Young-diagram inequalities for an SU(3) strip with four sites, one triangle and two squares per cell

For each n ∈ ℤ, the sites aₙ, bₙ, cₙ and dₙ have three states (colours), P swaps two sites, and

H = Σₙ [3 P(aₙ, bₙ) − 4 [P(aₙ, cₙ) + P(cₙ, bₙ₊₁) + P(bₙ, dₙ) + P(dₙ, aₙ₊₁) + P(bₙ, aₙ₊₁) + P(cₙ, dₙ)]].

Bound the ground-state energy per cell, e, in exact rationals.

Bounds and percentage ranges are rounded outwards (lower ends down, upper ends up), but values after ≈ are rounded to the nearest. The gap and percentages come from the printed bounds.

Averaged over n, let x = ⟨P(aₙ, bₙ)⟩, y = ⟨P(aₙ, cₙ) + P(cₙ, bₙ₊₁)⟩/2, z = ⟨P(bₙ, dₙ) + P(dₙ, aₙ₊₁)⟩/2, u = ⟨P(bₙ, aₙ₊₁)⟩ and v = ⟨P(cₙ, dₙ)⟩, so that e = 3x − 8y − 8z − 4u − 4v. A block here is two groups of sites, with one coupling inside each and one between them. The sum P(A) of all swaps in a group equals Σ(column − row) over the boxes of its Young diagram, which has at most three rows and is written by row lengths. The swaps across are P(A; B) = P(A ∪ B) − P(A) − P(B), and α⊗β → γ gives the diagrams of A, B and A ∪ B. A block's lowest level, averaged over its images under the lattice's symmetries, is a linear inequality on the means, and a linear program combines these.

Single bonds give x ≥ −1, y ≤ 1, z ≤ 1, u ≤ 1 and v ≤ 1, so e ≥ −3 − 8 − 8 − 4 − 4 = −27. Such blocks of three, four, five or six gain nothing in x, y, z, u and v alone.

Bring in the uncoupled p = ⟨P(bₙ, cₙ) + P(cₙ, aₙ₊₁)⟩/2, which must cancel in the end:
- −2P(a₁, b₁; c₁) + P(a₁, b₁) is least for [11]⊗[1] → [21], at −2(0 + 1) + (−1) = −3, tied with [2]⊗[1] → [3], so x − 2y − 2p ≥ −3.
- −3P(b₁, c₁, a₂; d₁) + P(b₁, c₁, a₂) is least for [111]⊗[1] → [211], at −3(−2 + 3) + (−3) = −6, tied with [21]⊗[1] → [31] and [3]⊗[1] → [4], so −6z + u − 3v + 2p ≥ −6.
Then e = (5/3)x + (4/3)(x − 2y − 2p) − (16/3)y + (4/3)(−6z + u − 3v + 2p) − (16/3)u ≥ −5/3 − 4 − 16/3 − 8 − 16/3 = −73/3 ≈ −24.3333. An optimal point is x = −1, y = 1, z = 5/6, u = 1, v = 2/3, p = 0.

All two-group blocks of up to six among seven consecutive sites (ordered a₁, b₁, c₁, d₁, a₂, …), with 16 unknowns, stay at −73/3. The uncoupled p was picked with hindsight, by trying subsets of the means in this program's certificate.

From above, take products of antisymmetrized blocks. A swap is −1 inside one, and between blocks its mean is the chance of equal colours. Periods of 1, 2 and 3 cells were searched.
- Single sites, repeated every cell: give colour 1 to a₁, b₁, c₁, d₁. Then x = 1, y = 1, z = 1, u = 1 and v = 1, so e ≤ −21.
- Pairs: nothing lower was found.
- Up to three sites: nothing lower was found.

Numerically, weighted clusters of 9 sites certify e ≥ −21.795 (0.8 s for the best cluster tried), and a matrix-product state of bond dimension 32 certifies e ≤ −21.628 (4 s). The gap between the rational bounds −73/3 and −21 is 3.33, about 23% of the best upper bound's depth below the infinite-temperature energy of −7. By the numerical bounds, the rational lower bound's own error is 76 to 82% of that gap.

The matrix-product state has x = 0.0182, y = 0.9279, z = 0.9302, u = 0.9771, v = 0.7275 and p = 0.4286 (uncertified). Its excess over −73/3 is the sum of each inequality's slack times its multiplier:

inequality | slack | multiplier | product
x ≥ −1 | 1.0182 | 5/3 | 1.6970
x − 2y − 2p ≥ −3 | 0.3052 | 4/3 | 0.4069
y ≤ 1 | 0.0721 | 16/3 | 0.3845
−6z + u − 3v + 2p ≥ −6 | 0.0706 | 4/3 | 0.0941
u ≤ 1 | 0.0229 | 16/3 | 0.1221

These products, from the rounded means, add up to 2.7046.